Four bosons in a box with a barrier, in one dimension

Four bosons (ħ = m = 1) move in the continuum between hard walls at x = ±2, in the potential v(x) = 0.5χ[−0.5, 0.5], where χ is 1 on its interval and 0 elsewhere. They have the Gaussian repulsion w(r) = 4 exp(−4r²). E is the lowest level, and E′ the second level.

Bounds, including those on one-particle levels and Onsager's cost, are rounded outwards (lower ones down, upper ones up). Tabulated gaps come from the printed numbers.

The lowest one-particle levels are:
orbital | free wavenumber | energy to first order in v | certified at least
1 | (1/4)π | 0.308 + 0.238 | 0.528
2 | (1/2)π | 1.234 + 0.045 | 1.276
3 | (3/4)π | 2.776 + 0.163 | 2.950
4 | π | 4.935 + 0.125 | 5.057
Dropping w gives E ≥ 4 × 0.528 = 2.112.

Onsager: w is positive definite, so the four particles with countercharges 0.8, 1, 1 and 0.8 at −1.25, −0.5, 0.5 and 1.25 have energy ≥ 0, self-terms included. In place of their repulsion, v gains 0.8w(|x + 1.25|) + w(|x + 0.5|) + w(|x − 0.5|) + 0.8w(|x − 1.25|), at a cost of ½(4 + 0.8² + 1² + 1² + 0.8²)w(0) + 1.6w(0.75) + w(1) + 1.6w(1.75) + 0.64w(2.5) ≤ 15.308. The new levels give E ≥ 4 × 4.266 − 15.308 = 1.756, worse than dropping w.

A preliminary trial state gives E ≤ 6.89. Bazley's inequality w ≥ P[P(w + c)⁻¹P]⁻¹P − c holds for any projection P and shift c > 0. If P keeps the orbital products with energy under the cutoff 6.89 + 6c, all others stay at or above 6.89, and a finite matrix gives the bound. Projected singly, the pairs in the orbitals (1,1,1,1), even or odd under exchange, would trade means for harmonic means:
pair | number | ⟨w⟩ | 1/⟨1/(w + 0.3)⟩ − 0.3
(1,1) even | 6 | 1.161 | 0.266
First order is about 2.112 + 6 × 1.161 ≈ 9.078. The cutoff 8.69 keeps 15 states and gives 5.276. The best trial state's main configurations in the first eight orbitals have these uncertified weights.
orbitals | energy | in that matrix's lowest state | in the best trial state
(1,1,1,1) | 4 × 0.528 = 2.112 | 0.6728 | 0.6127
(1,1,2,2) | 2 × 0.528 + 2 × 1.276 = 3.608 | 0.1790 | 0.1758
(1,1,1,3) | 3 × 0.528 + 2.950 = 4.534 | 0.1194 | 0.1328
(2,2,2,2) | 4 × 1.276 = 5.104 | 0.0205 | 0.0245
(1,2,3,4) | 0.528 + 1.276 + 2.950 + 5.057 = 9.811 | left out | 0.0106
(1,3,3,3) | 0.528 + 3 × 2.950 = 9.378 | left out | 0.0086
(1,1,4,4) | 2 × 0.528 + 2 × 5.057 = 11.170 | left out | 0.0073
all others | – | 0.0083 | 0.0277

Rayleigh–Ritz gives upper bounds, and gaps are relative to w's effect, 4.76.
c | cutoff | states | lower | upper | gap | time
0.3 | 8.69 | 15 | 5.27 | 7.27 | 42% | 80 ms
1.5 | 15.89 | 48 | 6.62 | 6.92 | 6.3% | 0.097 s
3 | 24.89 | 116 | 6.842 | 6.875 | 0.69% | 0.13 s
7 | 48.89 | 417 | 6.86770 | 6.86803 | 0.0069% | 0.30 s
15 | 96.89 | 1528 | 6.867952 | 6.867969 | 0.00036% | 2.7 s
At the fixed cutoff 48.89, c = 0.35 gives 6.86492, c = 3.5 gives 6.86745, c = 7 gives 6.86770 and c = 7.7 gives only the omitted states' 48.89 − 6 × 7.7 = 2.69. Altogether 6.867952 ≤ E ≤ 6.867969. Even without w, the enclosures of the orbital energies would leave a gap of 1.3×10⁻⁵.

The same method encloses the other states.
state | bound without w | main orbitals and weight | lower | upper | minus E
second level | 2.860 | (1,1,1,2), 48% | 8.544953 | 8.544975 | [1.676984, 1.677023]
third level | 3.608 | (2,2,2,2), 45% | 9.810516 | 9.810607 | [2.942547, 2.942655]

Other repulsions give:
w | E | E′ − E
0.4 exp(−4r²) | [2.76842, 2.76844] | [0.90411, 0.90415]
exp(−4r²) | [3.62374, 3.62377] | [1.09373, 1.09393]
2 exp(−4r²) | [4.84517, 4.84541] | [1.33176, 1.33232]
6 exp(−4r²) | [8.55618, 8.55665] | [1.94208, 1.94355]